Handy–Bessis bounds for the well x⁴ + 3x³ − 10x

A particle on the whole line has H = p² + V, with V = x⁴ + 3x³ − 10x and ħ = 2m = 1. Bound the lowest level, E₀.

Bounds, including derived ones, are rounded outwards (lower ones down, upper ones up). Widths come from the printed numbers.

The lowest state has no node, so μₜ = ∫xᵗψ dx are the moments of a positive measure. For a test function h, (H − E)h = R with
  R = −h″ + (x⁴ + 3x³ − 10x − E)h.
At E = E₀, ∫Rψ dx = 0. Taking h = xᵗ gives
  μₜ₊₄ + 3μₜ₊₃ − 10μₜ₊₁ − Eμₜ − t(t − 1)μₜ₋₂ = 0
With μ₀ = 1, in terms of E, μ₁, μ₂ and μ₃,
  μ₄ = E + 10μ₁ − 3μ₃
  μ₅ = −3E − 30μ₁ + Eμ₁ + 10μ₂ + 9μ₃
  μ₆ = 2 + 9E + 90μ₁ − 3Eμ₁ − 30μ₂ + Eμ₂ − 17μ₃
  μ₇ = −6 − 17E − 164μ₁ + 9Eμ₁ + 90μ₂ − 3Eμ₂ + 21μ₃ + Eμ₃

Their Hankel matrix must be positive. For instance,
  μ₂μ₄ − μ₃² = Eμ₂ + 10μ₁μ₂ − 3μ₂μ₃ − μ₃² ≥ 0
  μ₄μ₆ − μ₅² = 2E + 20μ₁ + 3E²μ₁ + 30Eμ₂ + E²μ₂ − 6μ₃ + 10Eμ₃ + 30Eμ₁² − E²μ₁² + 300μ₁μ₂ − 10Eμ₁μ₂ + 100μ₁μ₃ − 9Eμ₁μ₃ − 100μ₂² − 90μ₂μ₃ − 3Eμ₂μ₃ − 30μ₃² ≥ 0
Where that fails, some h has R > 0, which the integral above forbids at E₀. At E = −5,
  h = x⁴ − 3x³ + 3x + 3
  h″ = 12x² − 18x
  R = x⁸ − 9x⁶ − 7x⁵ + 47x⁴ − 6x³ − 42x² + 3x + 15
R is positive, with minimum 1.6 at x ≈ 0.913. As h > 0 too, the local energy E + R/h exceeds E, and E₀ > −5 (Barta).
At E = −1.5,
  h = x⁸ − 8x⁶ − 10x⁵ + 36x⁴ + 30x³ − 20x² − 63x − 21
  h″ = 56x⁶ − 240x⁴ − 200x³ + 432x² + 180x − 40
  R = x¹² + 3x¹¹ − 8x¹⁰ − 44x⁹ + 7.5x⁸ + 218x⁷ + 102x⁶ − 498x⁵ − 216x⁴ + 382x³ + 168x² − 64.5x + 8.5
R is positive, with minimum 0.51 at x ≈ 1.36. Here h changes sign at x ≈ −0.398 and 1.75. Kept only where h < 0, so that hR < 0, the test function is a trial state of energy below E, so E₀ < −1.5.
The table has the best bounds found as more moments are used, each with an exactly checked h. Diagonalization guides the search for E. The interval's width is relative to the first excitation energy, E₁ − E₀ ≈ 6.27.

moments up to | matrix size | E₀ | width | seconds
x⁴ | 3 | ≥ −6.2 | — | 0.02
x⁶ | 4 | ≥ −6.2 | — | 0.02
x⁸ | 5 | ≥ −4.2 | — | 0.02
x¹⁰ | 6 | [−3.9, 0.7] | 0.73 | 0.03
x¹² | 7 | [−3.5, −1.8] | 0.27 | 0.04
x¹⁴ | 8 | [−2.94, −2.0] | 0.15 | 0.05
x¹⁶ | 9 | [−2.94, −2.57] | 0.059 | 0.05
x²⁰ | 11 | [−2.741, −2.662] | 0.013 | 0.08
x²⁴ | 13 | [−2.7139, −2.699] | 0.0024 | 0.1
x²⁸ | 15 | [−2.7110, −2.7083] | 4.3×10⁻⁴ | 0.1
x³² | 17 | [−2.70975, −2.70931] | 7.0×10⁻⁵ | 0.2
x⁴⁰ | 21 | [−2.7094423, −2.709431] | 1.8×10⁻⁶ | 0.4

Any positive factor may multiply both the measure and the test function, which changes the recursion. With moments up to x¹⁶, and factors scaled to the diagonalized state's size:

factor | E₀ | width
exp(−0.14x²) | [−2.84, −2.62] | 0.035
exp(−0.3x²) | [−2.77, −2.64] | 0.021
exp(−x²) | [−2.718, −2.7067] | 0.0018

With the factor exp(−x²),
  R = −h″ + 4xh′ + (x⁴ + 3x³ − 4x² − 10x + 2 − E)h
  μₜ₊₄ + 3μₜ₊₃ − 4μₜ₊₂ − 10μₜ₊₁ + [2(2t + 1) − E]μₜ − t(t − 1)μₜ₋₂ = 0
At E = −2.75,
  h = x⁸ − x⁷ − 4.4x⁶ − 2x⁵ + 4.7x⁴ + 11.5x³ + 19.8x² + 17.8x + 8.54
  h′ = 8x⁷ − 7x⁶ − 26.4x⁵ − 10x⁴ + 18.8x³ + 34.5x² + 39.6x + 17.8
  h″ = 56x⁶ − 42x⁵ − 132x⁴ − 40x³ + 56.4x² + 69x + 39.6
  R = x¹² + 2x¹¹ − 11.4x¹⁰ − 21.2x⁹ + 63.05x⁸ + 44.85x⁷ − 127x⁶ − 23.3x⁵ + 97.265x⁴ − 10.955x³ − 16.11x² + 1.35x + 0.965
R is positive, with minimum 0.057 at x ≈ 0.422. Also h > 0, so E₀ > −2.75.
At E = −1.4,
  h = x⁴ − x³ − 2x² − 2x − 0.6
  h′ = 4x³ − 3x² − 4x − 2
  h″ = 12x² − 6x − 4
  R = x⁸ + 2x⁷ − 9x⁶ − 14x⁵ + 30.8x⁴ + 10.8x³ − 12.4x² − 2.8x + 1.96
R is positive, with minimum 0.11 at x ≈ 0.448. Here h changes sign at x ≈ −0.427 and 2.30, so E₀ < −1.4.

moments up to | E₀ with this factor | width | seconds
x⁴ | ≥ −8.6 | — | 0.02
x⁶ | [−3.7, 5.1] | 1.4 | 0.03
x⁸ | [−3.5, −1.7] | 0.29 | 0.03
x¹⁰ | [−3.05, −2.55] | 0.080 | 0.04
x¹² | [−2.738, −2.59] | 0.024 | 0.04
x¹⁴ | [−2.732, −2.691] | 0.0065 | 0.05
x¹⁶ | [−2.718, −2.7067] | 0.0018 | 0.06
x²⁰ | [−2.70986, −2.70906] | 1.3×10⁻⁴ | 0.09
x²⁴ | [−2.709453, −2.709393] | 9.6×10⁻⁶ | 0.1
x²⁸ | [−2.7094426, −2.7094381] | 7.2×10⁻⁷ | 0.2
x³² | [−2.70943934, −2.70943901] | 5.3×10⁻⁸ | 0.2

E₀ is concave in the coefficient of x⁴ in V, with slope ⟨x⁴⟩. The same method gives E₀ ≥ −2.8063602 at 0.9 and E₀ ≥ −2.6173079 at 1.1. The chords to E₀ ≤ −2.70943901 at 1 put ⟨x⁴⟩ in [0.921, 0.970], and diagonalization gives 0.944.

Perturbation theory about the oscillator 4x², whose lowest state is exp(−x²), multiplies that state by 1 + h₁ + h₂ + …, with
  h₁ = (68x + 13x² − 8x³ − 2x⁴)/32
  h₂ = (19200x + 60330x² + 21640x³ − 13335x⁴ − 6624x⁵ + 260x⁶ + 480x⁷ + 60x⁸)/30720
Its partial sums, of the terms as rounded, compare with the best bounds on E₀ as follows.

order | energy term | sum | (sum − nearer bound)/(E₁ − E₀)
0 and 1 | 1.1875 | 1.1875 | 0.62
2 | −2011/512 ≈ −3.9277 | −2.7402 | −0.0049
3 | ≈ −1.9213 | −4.6615 | −0.31
4 | ≈ 1.0208 | −3.6407 | −0.15
5 | ≈ 2.6633 | −0.9774 | 0.28
6 | ≈ 0.8091 | −0.1683 | 0.41

Let E* be the lowest level for V = x⁴ + 3x³ − 5x. With test functions exp(−x²) h,
  R = −h″ + 4xh′ + (x⁴ + 3x³ − 4x² − 5x + 2 − E)h
  μₜ₊₄ + 3μₜ₊₃ − 4μₜ₊₂ − 5μₜ₊₁ + [2(2t + 1) − E]μₜ − t(t − 1)μₜ₋₂ = 0
  μ₄ = −2 + E + 5μ₁ + 4μ₂ − 3μ₃
  μ₅ = 6 − 3E − 21μ₁ + Eμ₁ − 7μ₂ + 13μ₃
  μ₆ = −24 + 13E + 83μ₁ − 3Eμ₁ + 27μ₂ + Eμ₂ − 46μ₃
At E = 0,
  h = x⁶ − x⁵ − 3x⁴ + 2x³ + 14x² + 14x + 15
  h′ = 6x⁵ − 5x⁴ − 12x³ + 6x² + 28x + 14
  h″ = 30x⁴ − 20x³ − 36x² + 12x + 28
  R = x¹⁰ + 2x⁹ − 10x⁸ − 8x⁷ + 63x⁶ + 41x⁵ − 93x⁴ − 33x³ + 46x² − 3x + 2
R is positive, with minimum 1.0 at x ≈ 0.812. Also h > 0, so E* > 0.
At E = 0.53,
  h = x⁶ + 5x⁵ + 7x⁴ − 3x³ − 27x² − 36x − 34
  h′ = 6x⁵ + 25x⁴ + 28x³ − 9x² − 54x − 36
  h″ = 30x⁴ + 100x³ + 84x² − 18x − 54
  R = x¹⁰ + 8x⁹ + 18x⁸ − 7x⁷ − 63.53x⁶ − 32.65x⁵ + 73.29x⁴ + 36.59x³ − 23.69x² − 8.92x + 4.02
R is positive, with minimum 0.29 at x ≈ 0.395. Here h changes sign at x ≈ −3.05 and 1.80, so E* < 0.53.
Moments up to x³² put E* in [0.40150073, 0.40150091], and E* − E₀ in [3.11093974, 3.11094025].